Anisotropic Rabi model: which of two sectors lies lower

A doublet (σz = ±1, σ₊ = σ₋† = |↑⟩⟨↓|) couples to an untruncated oscillator a. In units of a's quantum,
H = a†a + 0.1σz + 1.5(aσ₊ + a†σ₋) + (a†σ₊ + aσ₋).
E₁ is the lowest energy among the states that H connects to |0,↓⟩ (no quanta), and E₂ the same for |0,↑⟩. Enclose E₂ − E₁.

Bounds are rounded outwards (lower ones down, upper ones up), and pivots are rounded down. Gaps come from the printed numbers.

First sector. aσ₊ annihilates |0,↓⟩, and a†σ₊ and a†σ₋ alternately generate |0,↓⟩, |1,↑⟩, |2,↓⟩, |3,↑⟩, |4,↓⟩, …. In this chain d(n) = ⟨n|H|n⟩ and β(n) = ⟨n−1|H|n⟩², counting sites from 0.
|2j,↓⟩: d(2j) = 2j − 0.1, β(2j) = 2.25(2j).
|2j+1,↑⟩: d(2j+1) = (2j+1) + 0.1 = 2j + 1.1, β(2j+1) = 2j+1.
Thus d = −0.1, 1.1, 1.9, 3.1, 3.9, 5.1, 5.9, 7.1, … and β = 0, 1, 4.5, 3, 9, 5, 13.5, 7, ….

Second sector. aσ₋ annihilates |0,↑⟩, and a†σ₋ and a†σ₊ alternately generate |0,↑⟩, |1,↓⟩, |2,↑⟩, |3,↓⟩, |4,↑⟩, ….
|2j,↑⟩: d(2j) = 2j + 0.1, β(2j) = 2j.
|2j+1,↓⟩: d(2j+1) = (2j+1) − 0.1 = 2j + 0.9, β(2j+1) = 2.25(2j+1).
Thus d = 0.1, 0.9, 2.1, 2.9, 4.1, 4.9, 6.1, 6.9, … and β = 0, 2.25, 2, 6.75, 4, 11.25, 6, 15.75, ….

In the second sector, ψ = (44, −50, 41, −32, 17, −11, 5, −2, 1) has Σψ² = 7581 and Σdψ² = 193.6 + 2250 + 3530.1 + 2969.6 + 1184.9 + 592.9 + 152.5 + 27.6 + 8.1 = 10909.3, and the links subtract 2(2200√2.25 + 2050√2 + 1312√6.75 + 544√4 + 187√11.25 + 55√6 + 10√15.75 + 2√8) ≥ 23006.1, so ⟨H⟩ ≤ (10909.3 − 23006.1)/7581 ≤ −1.595. For any weight q > 0, a link can lower the energy by at most qψ(n)² + (β/q)ψ(n−1)², by a completed square. So H ≥ diag R, with R(n) = d(n) − q(n) − β(n+1)/q(n+1) and q(0) = 0. In the first sector, q(2j) = 0.9(2j) and q(2j+1) = 0.8(2j+1) give
R(2j) = 2j − 0.1 − 0.9(2j) − 1.25 = 0.2j − 1.35,
R(2j+1) = 2j + 1.1 − 0.8(2j+1) − 2.5 = 0.4j − 2.2.
Beyond site 8, R(n) ≥ R(9) = −0.6 ≥ x = −1.554, so there the pivots of H − x, eliminated inwards by p(n) = d(n) − x − β(n+1)/p(n+1), are at least q(n). From q(9) = 7.2, rounding down:
p(8): 9.454 − 9/7.2 → 8.204
p(7): 8.654 − 18/8.204 → 6.459
p(6): 7.454 − 7/6.459 → 6.37
p(5): 6.654 − 13.5/6.37 → 4.534
p(4): 5.454 − 5/4.534 → 4.351
p(3): 4.654 − 9/4.351 → 2.585
p(2): 3.454 − 3/2.585 → 2.293
p(1): 2.654 − 4.5/2.293 → 0.691
p(0): 1.454 − 1/0.691 → 0.006
All are positive, so E₁ ≥ −1.554 > −1.595 ≥ E₂.

Conversely, for E₁, ψ = (34, −50, 46, −31, 21, −11, 6, −2, 1) has Σψ² = 7336 and Σdψ² = −115.6 + 2750 + 4020.4 + 2979.1 + 1719.9 + 617.1 + 212.4 + 28.4 + 7.9 = 12219.6, and the links subtract 2(1700√1 + 2300√4.5 + 1426√3 + 651√9 + 231√5 + 66√13.5 + 12√7 + 2√18) ≥ 23602.4, so ⟨H⟩ ≤ (12219.6 − 23602.4)/7336 ≤ −1.551. For E₂, q(2j) = 0.8(2j) and q(2j+1) = 0.9(2j+1) give
R(2j) = 2j + 0.1 − 0.8(2j) − 2.5 = 0.4j − 2.4,
R(2j+1) = 2j + 0.9 − 0.9(2j+1) − 1.25 = 0.2j − 1.25.
Beyond site 8, R(n) ≥ R(9) = −0.45 ≥ x = −1.598, and from q(9) = 8.1:
p(8): 9.698 − 20.25/8.1 → 7.198
p(7): 8.498 − 8/7.198 → 7.386
p(6): 7.698 − 15.75/7.386 → 5.565
p(5): 6.498 − 6/5.565 → 5.419
p(4): 5.698 − 11.25/5.419 → 3.621
p(3): 4.498 − 4/3.621 → 3.393
p(2): 3.698 − 6.75/3.393 → 1.708
p(1): 2.498 − 2/1.708 → 1.327
p(0): 1.698 − 2.25/1.327 → 0.002
Hence 0.041 ≤ E₁ − E₂ ≤ −1.551 + 1.598 = 0.047.

With more digits, and the two gaps' sum relative to the splitting of about 0.0446:
last site kept | E₁ | E₂ | both gaps/splitting | decided | time
1 | [−1.95, −0.66] | [−2.00, −1.05] | 50 | no | 6 ms
3 | [−1.63, −1.39] | [−1.62, −1.48] | 8.5 | no | 8 ms
5 | [−1.560, −1.532] | [−1.600, −1.584] | 0.99 | yes | 6 ms
8 | [−1.55251, −1.55227] | [−1.59713, −1.59689] | 0.011 | yes | 7 ms
11 | [−1.5524680, −1.5524667] | [−1.59708046, −1.59707981] | 4.4e-5 | yes | 6 ms
So −0.0446138 ≤ E₂ − E₁ ≤ −0.0446118 from the last row, against 0.2 without the coupling. The last row's upper states have ⟨a†a⟩ ≈ 1.67 and ⟨σz⟩ ≈ −0.033, against ⟨a†a⟩ ≈ 1.44 and ⟨σz⟩ ≈ 0.048 (uncertified).

With the couplings scaled by λ:
λ | E₂ − E₁
0.25 | [0.0989, 0.0990]
0.5 | [−0.0517, −0.0516]
0.75 | [−0.0862, −0.0861]
1 | [−0.0447, −0.0446]
1.25 | [−0.0123, −0.0122]
1.5 | [−0.00195, −0.00194]
2 | [−0.0000111, −0.0000110]
Both levels are continuous in λ, so they cross between λ = 0.25 and 0.5.